Weighted Anderson clusters for the spin-(½, ½, 5/2, ½, ½) Heisenberg kagome strip

Each cell n ∈ ℤ has spins aₙ, bₙ, cₙ, dₙ and fₙ of lengths ½, ½, 5/2, ½ and ½ (ħ = 1), and

H = Σₙ [aₙ·cₙ + bₙ·cₙ + cₙ·dₙ + cₙ·fₙ + aₙ·dₙ + bₙ·fₙ − 0.75 (dₙ·aₙ₊₁ + fₙ·bₙ₊₁)].

Bound the ground-state energy per cell, e, by sharing each coupling among its copies in a finite cluster, equally and then optimally.

Gaps come from the printed, rounded bounds.

If the translates of K add up to H, then e is at least K's lowest level. All bounds are verified and rounded outwards. On the consecutive sites a₁, b₁, c₁, d₁, f₁, a₂, b₂ (written a₁…b₂), equal shares give

K = a₁·c₁ + b₁·c₁ + c₁·d₁ + c₁·f₁ + a₁·d₁ + b₁·f₁ − (3/4) (d₁·a₂ + f₁·b₂).

The lowest sectors of K begin at −6.785 for total spin ½ (6 multiplets), −6.496 for 3/2 (15), −5.110 for 5/2 (20) and −2.708 for 7/2 (15). So e ≥ −6.785.

On a₁…c₂, equal shares give

K = (1/2) (a₁·c₁ + a₂·c₂ + b₁·c₁ + b₂·c₂) + c₁·d₁ + c₁·f₁ + a₁·d₁ + b₁·f₁ − (3/4) (d₁·a₂ + f₁·b₂).

The lowest sectors of K begin at −5.661 for total spin 0 (20 multiplets), −6.459 for 1 (50), −6.652 for 2 (62) and −5.928 for 3 (63). So e ≥ −6.652.

The lowest multiplet has ⟨a₁·c₁⟩ = −1.746 and ⟨a₂·c₂⟩ = −1.724; ⟨b₁·c₁⟩ = −1.746 and ⟨b₂·c₂⟩ = −1.724. To first order, moving part of a positive coupling to a copy with a higher mean raises the level. Optimizing and rounding gives

K = 0.3 a₁·c₁ + 0.7 a₂·c₂ + 0.3 b₁·c₁ + 0.7 b₂·c₂ + c₁·d₁ + c₁·f₁ + a₁·d₁ + b₁·f₁ − 0.75 d₁·a₂ − 0.75 f₁·b₂.

The lowest sectors of K begin at −6.062 for total spin 0, −6.454 for 1, −6.647 for 2 and −6.364 for 3. So e ≥ −6.647.

Matrix-product states of bond dimension χ give e ≤ −6.162 (χ = 2), −6.595 (χ = 4), −6.612 (χ = 8), −6.61299 (χ = 16) and −6.613 (χ = 32 to 48). For 9 of the 17 clusters tried, picked by their results, the table has the lower bound with equal shares, that level's total spin, and the bound with optimized shares. A gap is the distance to −6.613 as a fraction of |e| ≈ 6.613.

cluster | spins | states | equal shares | total spin | gap | optimized | gap | time
a₁…b₂ | 7 | 384 | −6.785 | ½ | 2.6% | −6.785 | 2.6% | 0.01 s
d₁…a₃ | 8 | 768 | −6.755 | 1 | 2.1% | −6.755 | 2.1% | 0.01 s
f₁…b₃ | 8 | 768 | −6.755 | 1 | 2.1% | −6.755 | 2.1% | 0.01 s
a₁…c₂ | 8 | 2304 | −6.652 | 2 | 0.59% | −6.647 | 0.51% | 0.03 s
b₁…d₂ | 8 | 2304 | −6.668 | 2 | 0.83% | −6.658 | 0.68% | 0.05 s
c₁…f₂ | 8 | 2304 | −6.652 | 2 | 0.59% | −6.647 | 0.51% | 0.03 s
a₁…d₂ | 9 | 4608 | −6.658 | 3/2 | 0.68% | −6.642 | 0.44% | 0.09 s
a₁…f₂ | 10 | 9216 | −6.657 | 1 | 0.67% | −6.632 | 0.29% | 0.1 s
a₁…a₃ | 11 | 18432 | −6.687 | ½ | 1.1% | −6.632 | 0.29% | 1 s

So −6.632 ≤ e ≤ −6.613. The lower bound comes from the row a₁…f₂, whose shares are listed below. The cluster d₁…a₃, which cuts c₁·d₁, c₁·f₁, a₁·d₁, b₁·f₁ on the left and a₃·c₃, a₃·d₃, f₂·b₃ on the right, leaves an optimized gap of 0.142, which is 4.2 times the 0.034 of a₁…c₂, which cuts d₀·a₁, f₀·b₁ on the left and c₂·d₂, c₂·f₂, a₂·d₂, b₂·f₂ on the right.

On a₁…f₂, the rounded shares below, listed from left to right, prove e ≥ −6.632. At the optimum, some state of the lowest level gives all copies of a term one mean. The means are uncertified.

term | copies' means at equal shares | new shares | common mean at the optimum | trial state
aₙ·cₙ | −1.75, −1.71 | 0.21, 0.79 | −1.733 | −1.734
bₙ·cₙ | −1.75, −1.71 | 0.21, 0.79 | −1.733 | −1.734
cₙ·dₙ | −1.71, −1.75 | 0.79, 0.21 | −1.733 | −1.734
cₙ·fₙ | −1.71, −1.75 | 0.79, 0.21 | −1.733 | −1.734
aₙ·dₙ | 0.25, 0.25 | 0.5, 0.5 | 0.249 | 0.248
bₙ·fₙ | 0.25, 0.25 | 0.5, 0.5 | 0.249 | 0.248
dₙ·aₙ₊₁ | 0.16 | −0.75 | 0.132 | 0.115
fₙ·bₙ₊₁ | 0.16 | −0.75 | 0.132 | 0.115

With coupling J on dₙ·aₙ₊₁ and fₙ·bₙ₊₁, the cluster a₁…c₂ has these rounded best shares. The upper bounds use χ ≤ 16.

J | equal-share bound | shares of aₙ·cₙ | bₙ·cₙ | e ≥ | e ≤
−0.375 | −6.559 | 0.3, 0.7 | 0.3, 0.7 | −6.558 | −6.540
−1.125 | −6.768 | 0.25, 0.75 | 0.25, 0.75 | −6.758 | −6.709
−1.5 | −6.899 | 0.25, 0.75 | 0.25, 0.75 | −6.884 | −6.824
−2.25 | −7.192 | 0.25, 0.75 | 0.25, 0.75 | −7.166 | −7.089